Borromean windows of AABC and its parts, in hollow wells

Particles move in the three-dimensional continuum at zero total momentum, with H = Σkᵢpᵢ² + gΣxᵢⱼ v(rᵢⱼ), p = −i∇ and v(r) = −r² exp(−r). Here k = ħ²/2m is 1 for A, 1/10 for B and 1/2 for C, and x is 0 for AA, 1 for AB, 0.95 for AC and 0.27 for BC. Like particles are bosons. For AAB, AAC, ABC and AABC, numbered as written, bound the critical g above which H has negative spectrum. Which can be bound while none of their parts is?

Bounds are rounded outwards (lower ones down, upper ones up), which can only narrow a proved window. The table's ratios come from the printed bounds, and are also rounded outwards.

Counting nodes at zero energy shows that p² + gv first binds at g₀ ∈ [0.21685, 0.21686]. So a pair binds at g₀(kᵢ + kⱼ)/x, which is in [0.2385, 0.2386] for AB, [0.3423, 0.3425] for AC and [0.4818, 0.4820] for BC.
If the kinetic energy T is at least Σaᵢⱼpᵢⱼ², with each pᵢⱼ conjugate to rᵢⱼ, then H ≥ 0 for g ≤ g₀ min(a/x). The naive shares (kᵢ + kⱼ)/(number of bodies − 1) drop each pair's overall motion, and Hall and Post's (kᵢ + kⱼ)(mᵢ + mⱼ)/Σm do not. Better still, take a simplex with squared edges Dᵢⱼ, put (Dⱼₗ − Dᵢₗ)/2Dᵢⱼ of each spectator's pₗ into pᵢⱼ, match T whenever pᵢ = −pⱼ and the rest vanish, and tune D until a is nearly proportional to x. Shares and their equations are exact rationals, used unrounded, and decimals of a/x are rounded down. In the other direction, a trial state has negative energy above g = ⟨T⟩/⟨−Σxv⟩.

AAB. For AB, the naive a/x = 11/20 gives 0.1192, and Hall and Post's 1.008 gives 0.2185. Edges D₁₂ = 61 and D₁₃ = 32 give p₁₂ = (p₁ − p₂)/2 and p₁₃ = (p₁ − p₃)/2 − (29/64)p₂. Matching needs
a₁₂ + 1.8169 a₁₃ ≈ 2
(1/4) a₁₂ + 1.0022 a₁₃ ≈ 1.1
so T ≈ 0.01060 p₁₂² + 1.095 (p₁₃² + p₂₃²). Now a/x ≥ 1.094, and nothing binds up to 0.2372. A Gaussian with ⟨r²⟩ ≈ (107, 56.1) has ⟨T⟩ ≤ 0.08812 and ⟨Σxv⟩ ≤ −0.2545, so its energy is negative from g = 0.3463.

AAC. For AC, the naive a/x = 15/19 gives 0.1711, and Hall and Post's 45/38 gives 0.2567. Edges D₁₂ = 43 and D₁₃ = 26 give p₁₂ = (p₁ − p₂)/2 and p₁₃ = (p₁ − p₃)/2 − (17/52)p₂. Matching needs
a₁₂ + 1.3676 a₁₃ ≈ 2
(1/4) a₁₂ + 1.0300 a₁₃ ≈ 1.5
so T ≈ 0.01236 p₁₂² + 1.453 (p₁₃² + p₂₃²). Now a/x ≥ 1.529, and nothing binds up to 0.3315. A Gaussian with ⟨r²⟩ ≈ (92.9, 56.1) has ⟨T⟩ ≤ 0.1170 and ⟨Σxv⟩ ≤ −0.2418, so its energy is negative from g = 0.4839.

ABC. For AB, AC and BC, the naive a/x = (11/20, 15/19, 10/9) gives 0.1192, and Hall and Post's (0.9307, 0.3643, 80/39) gives only 0.0789. Edges D₁₂ = 34, D₁₃ = 56 and D₂₃ = 41 give p₁₂ = (p₁ − p₂)/2 − (15/68)p₃, p₁₃ = (p₁ − p₃)/2 + (1/16)p₂ and p₂₃ = (p₂ − p₃)/2 + (11/41)p₁. Matching needs
a₁₂ + 0.1914 a₁₃ + 0.0537 a₂₃ ≈ 1.1
0.5192 a₁₂ + a₁₃ + 0.5903 a₂₃ ≈ 1.5
0.0781 a₁₂ + 0.3164 a₁₃ + a₂₃ ≈ 0.6
so T ≈ 0.9192 p₁₂² + 0.8742 p₁₃² + 0.2516 p₂₃². Now a/x ≥ (0.9191, 0.9201, 0.9320), and nothing binds up to 0.1993. A Gaussian with ⟨r²⟩ ≈ (48.6, 73.0, 53.9) has ⟨T⟩ ≤ 0.08012 and ⟨Σxv⟩ ≤ −0.2739, so its energy is negative from g = 0.2926.

AABC. For AB, AC and BC, the naive a/x = (11/30, 10/19, 20/27) gives 0.0795, and Hall and Post's (0.8642, 0.3383, 40/21) gives only 0.0733. Edges D₁₂ = 133, D₁₃ = 74, D₁₄ = 102 and D₃₄ = 61 give p₁₂ = (p₁ − p₂)/2, p₁₃ = (p₁ − p₃)/2 − (59/148)p₂ − (41/148)p₄, p₁₄ = (p₁ − p₄)/2 − (31/204)p₂ − (13/204)p₃ and p₃₄ = (p₃ − p₄)/2 + (14/61)(p₁ + p₂). Matching needs
a₁₂ + 1.6151 a₁₃ + 0.8501 a₁₄ ≈ 2
(1/4) a₁₂ + 1.0103 a₁₃ + 0.3256 a₁₄ + 0.0732 a₃₄ ≈ 1.1
(1/4) a₁₂ + 0.6186 a₁₃ + 1.1211 a₁₄ + 0.5322 a₃₄ ≈ 1.5
0.0994 a₁₃ + 0.3807 a₁₄ + a₃₄ ≈ 0.6
so T ≈ 0.01916 p₁₂² + 0.8176 (p₁₃² + p₂₃²) + 0.7767 (p₁₄² + p₂₄²) + 0.2230 p₃₄². Now a/x ≥ (0.8176, 0.8175, 0.8260), and nothing binds up to 0.1772. A Gaussian with ⟨r²⟩ ≈ (91.4, 51.3, 68.9, 42.1) has ⟨T⟩ ≤ 0.1349 and ⟨Σxv⟩ ≤ −0.5183, so its energy is negative from g = 0.2603.

Sums of correlated Gaussians (their number and time in brackets) give upper bounds. A cluster also has negative spectrum once any part of it does, which gives the better upper bound 0.2386 for AAB (from AB) and 0.3425 for AAC (from AC). The last column is the critical g relative to the g at which one of the cluster's pairs first binds, so it is at most 1.
cluster | critical g ≥ | ≤, small basis | ≤, large basis | ratio
AAB | 0.2372 | 0.2393 (8, 0.1 s) | 0.2387 (32, 1.3 s) | [0.994, 1.000]
AAC | 0.3315 | 0.3431 (8, 0.2 s) | 0.3427 (32, 1.4 s) | [0.967, 1.000]
ABC | 0.1993 | 0.2384 (8, 0.1 s) | 0.2354 (32, 0.7 s) | [0.835, 0.988]
AABC | 0.1772 | 0.2178 (10, 0.3 s) | 0.2163 (48, 6.1 s) | [0.742, 0.907]
For AAB no window below the pair's 0.2385 is proved. For AAC no window below the pair's 0.3423 is proved. ABC is bound with no bound part for 0.2354 < g ≤ 0.2385. AABC has negative spectrum before any pair does, but ABC is only excluded up to 0.1993, so which of them binds first is undecided.